Confining the equilibrium size of ¹T₂ in two electrons on four charges 2/3 (regular tetrahedron)

Two electrons move in the continuum around fixed point charges: X(1), X(2), X(3) and X(4) form a regular tetrahedron of edge R. In atomic units Ĥ = h₁ + h₂ + 1/r₁₂ + C/R, with h = −∇²/2 − (2/3)/r_X(1) − (2/3)/r_X(2) − (2/3)/r_X(3) − (2/3)/r_X(4). Here C/R is the centres' exact repulsion, so C is 6·(4/9)/1 ≈ 2.667. The point group is Td, with X(1) at (0.35, 0.35, 0.35)R, X(2) at (−0.35, −0.35, 0.35)R, X(3) at (0.35, −0.35, −0.35)R and X(4) at (−0.35, 0.35, −0.35)R. E(R) is the lowest level in ¹T₂ (transforming like z). Where is its minimum, with the shape held fixed?

Bounds are rounded outwards (lower ones down, upper ones up), C is rounded down in the bound for small R, and each chord's constant term comes from its rounded slope. Gaps and percentages come from the printed numbers, and the gaps are rounded up.

At each size, h is replaced by certified lower bounds on its levels, and 1/r₁₂ by the smaller (Q r₁₂ Q)⁻¹ on a set Q of orbital pairs. That is Bazley's lower bound on E, and it also gives a ρ below the next level. A normalized ψ of K correlated Gaussians gives the upper bound λ, with residual r = (Ĥ − λ)ψ. For a shift c that makes Ĥ + c positive, (Ĥ − E)(Ĥ − ρ)/(Ĥ + c) ≥ 0. This weighted form of Temple's inequality puts E within the gap μ(ρ + c)/(ρ − λ) of λ, for a certified μ ≥ ⟨r|(Ĥ + c)⁻¹|r⟩, rounded up far enough to cover the rounding of λ. An uncertified scan with a small basis locates the well and guides the choice of sizes. At R = 5.15, where ρ = −0.380 and c = 1.673:

K | λ | weighted gap
8 | −0.5010 | 0.00314·1.293/0.1210 ≤ 0.0336
16 | −0.50233 | 0.000678·1.293/0.12233 ≤ 0.00717
32 | −0.50259 | 0.000114·1.293/0.12259 ≤ 0.00121
64 | −0.502635 | 1.43×10⁻⁵·1.293/0.122635 ≤ 0.000151
128 | −0.5026401 | 1.96×10⁻⁶·1.293/0.1226401 ≤ 0.0000207

The well's lowest upper bound is U = −0.5026401, at R = 5.15. Other sizes, each with its own c, can do with fewer Gaussians where they lie well above that:

R | Bazley | ρ | K | λ | weighted gap | best lower bound L | seconds
1 | 0.2898 | 0.460 | 8 | 0.302 | 0.00911·3.894/0.158 ≤ 0.225 | 0.2898 | 18
2.5 | −0.4445 | −0.300 | 32 | −0.43581 | 0.000209·1.784/0.13581 ≤ 0.00275 | −0.43856 | 21
3.7 | −0.4972 | −0.366 | 64 | −0.492171 | 2.68×10⁻⁵·1.384/0.126171 ≤ 0.000294 | −0.492465 | 34
4.4 | −0.5041 | −0.378 | 64 | −0.500495 | 1.97×10⁻⁵·1.306/0.122495 ≤ 0.000211 | −0.500706 | 36
4.78 | −0.5068 | −0.381 | 128 | −0.5022096 | 2.45×10⁻⁶·1.292/0.1212096 ≤ 0.0000262 | −0.5022358 | 73
4.95 | −0.5066 | −0.380 | 128 | −0.5025365 | 2.31×10⁻⁶·1.292/0.1225365 ≤ 0.0000244 | −0.5025609 | 75
5.02 | −0.5067 | −0.380 | 128 | −0.5026049 | 2.54×10⁻⁶·1.279/0.1226049 ≤ 0.0000265 | −0.5026314 | 76
5.15 | −0.5063 | −0.380 | 128 | −0.5026401 | 1.96×10⁻⁶·1.293/0.1226401 ≤ 0.0000207 | −0.5026608 | 84
5.24 | −0.5062 | −0.379 | 128 | −0.5025993 | 2.22×10⁻⁶·1.283/0.1235993 ≤ 0.0000231 | −0.5026224 | 77
5.34 | −0.5059 | −0.378 | 128 | −0.5024970 | 2.24×10⁻⁶·1.293/0.1244970 ≤ 0.0000233 | −0.5025203 | 77
5.6 | −0.5050 | −0.376 | 128 | −0.5019852 | 1.69×10⁻⁶·1.298/0.1259852 ≤ 0.0000175 | −0.5020027 | 82
6.2 | −0.5020 | −0.370 | 64 | −0.4997825 | 8.19×10⁻⁶·1.31/0.1297825 ≤ 0.0000827 | −0.4998652 | 29
7.5 | −0.4943 | −0.355 | 32 | −0.492747 | 4.21×10⁻⁵·1.38/0.137747 ≤ 0.000422 | −0.493169 | 20
10.5 | −0.4795 | −0.345 | 8 | −0.47790 | 0.000654·1.492/0.13290 ≤ 0.00735 | −0.4795 | 14
16 | −0.4661 | −0.332 | 8 | −0.46551 | 0.000328·1.592/0.13351 ≤ 0.00392 | −0.4661 | 12
25 | −0.4590 | −0.342 | 8 | −0.45771 | 0.000306·1.642/0.11571 ≤ 0.00435 | −0.4590 | 23

Scaling lengths by R turns R²Ĥ into a kinetic energy plus R times a fixed potential, so R²E is concave and lies above its chords. Between sizes a and b, R²(E − U) is therefore at least its own chord less |U|(R − a)(b − R). Give each size with L > U the reach w = R√((L − U)/|U|), rounded down. By Cauchy–Schwarz, E stays above U between two sizes whose reaches add up to more than the step between them:

R | L − U | w | w + next w, against the step
1 | 0.7924401 | 1.25 | 2.142 > 1.5
2.5 | 0.0640801 | 0.892 | 1.418 > 1.2
3.7 | 0.0101751 | 0.526 | 0.798 > 0.7
4.4 | 0.0019341 | 0.272 | 0.407 > 0.38
4.78 | 0.0004043 | 0.135 | 0.1971 > 0.17
4.95 | 0.0000792 | 0.0621 | 0.0829 > 0.07
5.02 | 0.0000087 | 0.0208 | —
5.15 | −0.0000207 | no reach | —
5.24 | 0.0000177 | 0.031 | 0.1134 > 0.1
5.34 | 0.0001198 | 0.0824 | 0.2814 > 0.26
5.6 | 0.0006374 | 0.199 | 0.659 > 0.6
6.2 | 0.0027749 | 0.46 | 1.48 > 1.3
7.5 | 0.0094711 | 1.02 | 3.27 > 3
10.5 | 0.0231401 | 2.25 | 6.56 > 5.5
16 | 0.0365401 | 4.31 | 11.67 > 9
25 | 0.0436401 | 7.36 | —

For small R, uniting the centres and dropping the electrons' repulsion (1s², charge 8/3) gives E ≥ −64/9 + 2.6666/R, which is at least −0.45 up to R = 0.4. Its reach there is 0.129, and 1.379 > 0.6 joins it to R = 1. Over R ≤ 25, then, E is lowest between R = 5.02 and 5.24 (±2.1%), which proves a local minimum. The chords there, rounded down to R²E ≥ 13.0246408 − 5.1177596R and 13.5044710 − 5.2109305R, keep E above −0.502730 and −0.502682, so that minimum is in [−0.502730, −0.5026401]. Reaching R = 25 from there costs at least 0.0436401. The minimum is between 0.0581956 and 0.058286 below separated centres with one 1s electron on a charge 2/3 and one 1s electron on another charge 2/3 (−2/9 − 2/9 = −4/9), a depth known to ±0.078%. Other ways of breaking up, or of changing shape, may lie lower. Bazley's bounds alone first exceed U at R = 3.7 and 6.2, going outwards.